Thermal correlation of the spin-½ XY antiferromagnet on the NbO net with two types of bond at T = 16

The infinite NbO net has sites A, B and C in each cell (x,y,z). With a bare letter meaning cell 0, the bonds of type 1 are the translates of A–B, A–B(−1,−1,0), A–C and A–C(−1,0,−1); those of type 2 are the translates of B–C(0,1,0) and B–C(0,0,−1). Each site has Pauli matrices X, Y, Z, and H is the sum of XᵢXⱼ + YᵢYⱼ over bonds of type 1 and 2 XᵢXⱼ + 2 YᵢYⱼ over bonds of type 2. Bound ⟨X₁X₂⟩, where spin 1 is on B and spin 2 is on C(0,1,0), in any equilibrium state at temperature T = 16 that has all of H's symmetries.

Bounds are rounded outwards (lower ones down, upper ones up), unless marked "about". Gaps come from the printed numbers.

In equilibrium no local operator a can lower the free energy, which gives the energy–entropy balance ⟨a†[H,a]⟩/T ≥ ⟨a†a⟩ ln(⟨a†a⟩/⟨aa†⟩). The right side is convex, and so at least its tangent (1 + t)⟨a†a⟩ − c⟨aa†⟩ whenever c ≥ eᵗ.

Number the nearby sites 3 = A, 4 = A(1,1,0), 5 = C(0,0,−1), 6 = A(0,1,0), 7 = A(1,1,1), 8 = B(0,1,1). Then [H, X₁] = −2iZ₁Y₃ − 2iZ₁Y₄ − 4iZ₁Y₂ − 4iZ₁Y₅ and [H, Z₁] = −2iY₁X₃ + 2iX₁Y₃ − 2iY₁X₄ + 2iX₁Y₄ − 4iY₁X₂ + 4iX₁Y₂ − 4iY₁X₅ + 4iX₁Y₅, and so on. Symmetry, with complex conjugation, reduces the averages needed below to m₁ = ⟨X₁X₂⟩, m₂ = ⟨Z₁Z₂⟩, m₃ = ⟨X₁X₃⟩, m₄ = ⟨X₂X₃⟩ and m₅ = ⟨X₂X₅⟩. Each inequality is scaled to whole numbers.

For a lower bound:
a = X₂ − X₁ − iY₁Z₂ + iZ₁Y₂ has ⟨a†a⟩ = 4 − 8m₁ − 4m₂, ⟨aa†⟩ = 4 + 4m₂ and ⟨a†[H,a]⟩ = 16 − 64m₁ − 16m₂ − 32m₃ + 32m₄ + 32m₅, and with t = 1, c = 11/4 gives 2 + 6m₁ + 9m₂ − m₃ + m₄ + m₅ ≥ 0.
a = Z₂ − iX₁Y₂ + iY₁X₂ − Z₁ has ⟨a†a⟩ = 4 − 8m₁ − 4m₂, ⟨aa†⟩ = 4 + 8m₁ − 4m₂ and ⟨a†[H,a]⟩ = 32 − 96m₁ − 32m₂ − 32m₃ + 32m₄ + 32m₅, and with t = 1, c = 11/4 gives 5 + 32m₁ − 5m₂ − 2m₃ + 2m₄ + 2m₅ ≥ 0.
The positive operator (1 − X₂X₃)(1 + X₁X₃) gives 1 − m₁ + m₃ − m₄ ≥ 0.
Added with weights 1, 2, 5, these make 17 + 65m₁ − m₂ + 5m₅ ≥ 0. As no m exceeds 1 in size, m₁ ≥ −23/65, about −0.354.

For an upper bound:
a = X₁X₂ + Y₁Y₂ + Z₁Z₂ has ⟨a†a⟩ = 3 − 4m₁ − 2m₂, ⟨aa†⟩ = 3 − 4m₁ − 2m₂ and ⟨a†[H,a]⟩ = −32m₁ − 32m₃ + 32m₄ + 32m₅, and with t = 0, c = 1 gives −m₁ − m₃ + m₄ + m₅ ≥ 0.
a = X₂ − X₁ + iY₁Z₂ − iZ₁Y₂ has ⟨a†a⟩ = 4 + 4m₂, ⟨aa†⟩ = 4 − 8m₁ − 4m₂ and ⟨a†[H,a]⟩ = −16 − 32m₁ − 16m₂ − 32m₃, and with t = 1/4, c = 9/7 gives −3 − 43m₁ − 39m₂ − 7m₃ ≥ 0.
a = Z₂ + iX₁Y₂ − iY₁X₂ − Z₁ has ⟨a†a⟩ = 4 + 8m₁ − 4m₂, ⟨aa†⟩ = 4 − 8m₁ − 4m₂ and ⟨a†[H,a]⟩ = −32 − 96m₁ + 32m₂ − 32m₃ − 32m₄ − 32m₅, and with t = 1/4, c = 9/7 gives −13 − 184m₁ + 13m₂ − 14m₃ − 14m₄ − 14m₅ ≥ 0.
Added with weights 35, 1, 3, these make −42 − 630m₁ − 84m₃ − 7m₄ − 7m₅ ≥ 0. As no m exceeds 1 in size, m₁ ≤ 4/45, about 0.089.

Imposing this for every a on k connected sites, at 12 equally spaced t up to ±0.55, with stationarity and positive density matrices on k + 1 sites, is a semidefinite program. Gaps are relative to the size of a 14-site cluster's uncertified −0.12.
k | shapes of k sites | unknown averages | m₁ ≥ | m₁ ≤ | gap | time
1 | 2 | 4 | −1.000 | 0.502 | 1252% | 0.1 s
2 | 2 | 14 | −0.189 | −0.074 | 96% | 0.2 s
3 | 5 | 125 | −0.160 | −0.096 | 53% | 2 s

At k = 3, the range is [−0.708, 0.708] without the balance inequalities, [−0.297, −0.093] with only the negative t, [−0.161, −0.082] with only the positive t, and [−0.165, −0.095] with four t up to ±0.45. Leaving out stationarity changes neither end by as much as 0.001. At other temperatures, with the t spaced to suit, it is [−0.033, −0.029] at T = 64, [−0.069, −0.056] at T = 32, [−0.406, −0.129] at T = 8 and [−0.685, −0.104] at T = 4.